Effective mass along ∇z from the ground state's density, in a tetragonal lattice with space group P4/nbm

In the infinite continuum, H = −∇² + (∇²√ρ)/√ρ has ground state √ρ, where

ρ = 1 − 0.2 C₁ − 0.6 C₂
C₁ = cos z
C₂ = sin 2x cos y sin z − cos x sin 2y sin z

The coordinates are the phases of the reciprocal basis vectors, in which ∇² = ∂x² + ∂y² + 0.75∂z². For small k along ∇z the lowest band is φ|k|². Bound φ = m/m*, which is also a mean-field condensate's superfluid fraction at this density.

Bounds are rounded outwards (lower ones down, upper ones up). Percentages come from the printed numbers.

For periodic u, the state √ρ exp(iκ(z + u)) has energy κ²J, where J = ⟨ρ|∇(z + u)|²⟩ is a mean over the cell. The best u is exact to order κ², so φ = min J/0.75. Subdividing the cell proves 0.05 ≤ ρ ≤ 1.95, so φ ≥ 0.05. By Cauchy–Schwarz, any conserved current also gives a lower bound. A uniform one gives φ ≥ 1/⟨1/ρ⟩ ≥ 0.82, and straight streamlines (Leggett) the mean of each line's harmonic mean, φ ≥ 0.86. At fixed z, ρ averages to 1 − 0.2 cos z, so the best u(z) gives the harmonic mean of that, φ ≤ 0.980.

Any u has a residual r = ∇·ρ∇(z + u), and correcting it would lower J by exactly ⟨r (−∇·ρ∇)⁻¹ r⟩. Replacing ρ there by its extremes puts the minimum between J − R/0.05 and J − R/1.95, where R = ⟨r (−∇²)⁻¹ r⟩. These eleven waves are needed, with −∇²f = tf:

wave | t | mean square
f₁ = sin z | 0.75 | 1/2
f₂ = sin 2x cos y cos z − cos x sin 2y cos z | 5.75 | 1/4
f₃ = sin 2z | 3 | 1/2
f₄ = sin 2x cos y − cos x sin 2y | 5 | 1/2
f₅ = sin x sin y sin 2z | 5 | 1/8
f₆ = cos 2x sin 2z + cos 2y sin 2z | 7 | 1/2
f₇ = sin 2x cos y cos 2z − cos x sin 2y cos 2z | 8 | 1/4
f₈ = sin 3x sin y sin 2z + sin x sin 3y sin 2z | 13 | 1/4
f₉ = cos 4x sin 2z + cos 4y sin 2z | 19 | 1/2
f₁₀ = sin 3x sin 3y sin 2z | 21 | 1/8
f₁₁ = cos 4x cos 2y sin 2z + cos 2x cos 4y sin 2z | 23 | 1/4

∇z·∇C₁ = −0.75 f₁ and ∇z·∇C₂ = 0.75 f₂. So u = 0 has r = 0.15 f₁ − 0.45 f₂ and R = 0.15²×(1/2)/0.75 + 0.45²×(1/4)/5.75 ≈ 0.023804, giving 0.365 ≤ φ ≤ 0.984, which gains nothing from below. Next vary u in f₁ and f₂.

−∇·(C₁∇f₁) = (3/4) f₃
−∇·(C₂∇f₁) = −(3/4) f₇
−∇·(C₁∇f₂) = (5/2) f₄ + (13/4) f₇
−∇·(C₂∇f₂) = (3/8) f₃ − (5/8) f₅ + (7/16) f₆ − (13/8) f₈ − (19/16) f₉ − (21/8) f₁₀ − (23/16) f₁₁

With coefficients c₁ and c₂, J = 0.75 − 0.15 c₁ + 0.225 c₂ + 0.375 c₁² + 1.4375 c₂². Near its minimum, u = 0.2 f₁ − 0.08 f₂ has J ≈ 0.7262 and
r = 0.01 f₂ + 0.012 f₃ − 0.04 f₄ + 0.03 f₅ − 0.021 f₆ − 0.142 f₇ + 0.078 f₈ + 0.057 f₉ + 0.126 f₁₀ + 0.069 f₁₁.
Then R ≈ 0.00122 (its largest parts being 52% from f₇, 13% from f₄ and 9.6% from f₈), so 0.935 ≤ φ ≤ 0.968. The best u has the symmetry of ∇z·∇ρ, and all such waves up to a cutoff give:

symmetrized waves in u | J/0.75 ≤ | φ ≥ | φ ≤ | width/(1 − φ) | time
7 with t ≤ 5.75 | 0.968 | 0.940 | 0.968 | 83% | 1 ms
16 with t ≤ 11.75 | 0.9671 | 0.9569 | 0.9668 | 29% | 1 ms
37 with t ≤ 20.75 | 0.9668 | 0.9613 | 0.9666 | 16% | 10 ms
82 with t ≤ 37 | 0.96640 | 0.96574 | 0.96638 | 1.9% | 22 ms
182 with t ≤ 65 | 0.966345 | 0.966243 | 0.966342 | 0.29% | 25 ms
402 with t ≤ 112.75 | 0.966336 | 0.966320 | 0.966336 | 0.048% | 44 ms
561 with t ≤ 143 | 0.9663346 | 0.9663278 | 0.9663344 | 0.020% | 0.1 s

So 1.0348384 ≤ m*/m ≤ 1.0348456. Second order in ρ − 1 gives 1 − 0.023804/0.75, which is provably too high, by about 5.7% of 1 − φ. Along ∇x, φ lies in [0.9554, 0.9561], so that direction is heavier.

Changing the modulation gives:

ρ | second order | certified φ
1 − 0.1 C₁ − 0.3 C₂ | 0.9921 | [0.9919, 0.9920]
1 − 0.6 C₂ | 0.9883 | [0.9874, 0.9876]
1 − 0.2 C₁ | 0.9800 | [0.9797, 0.9798]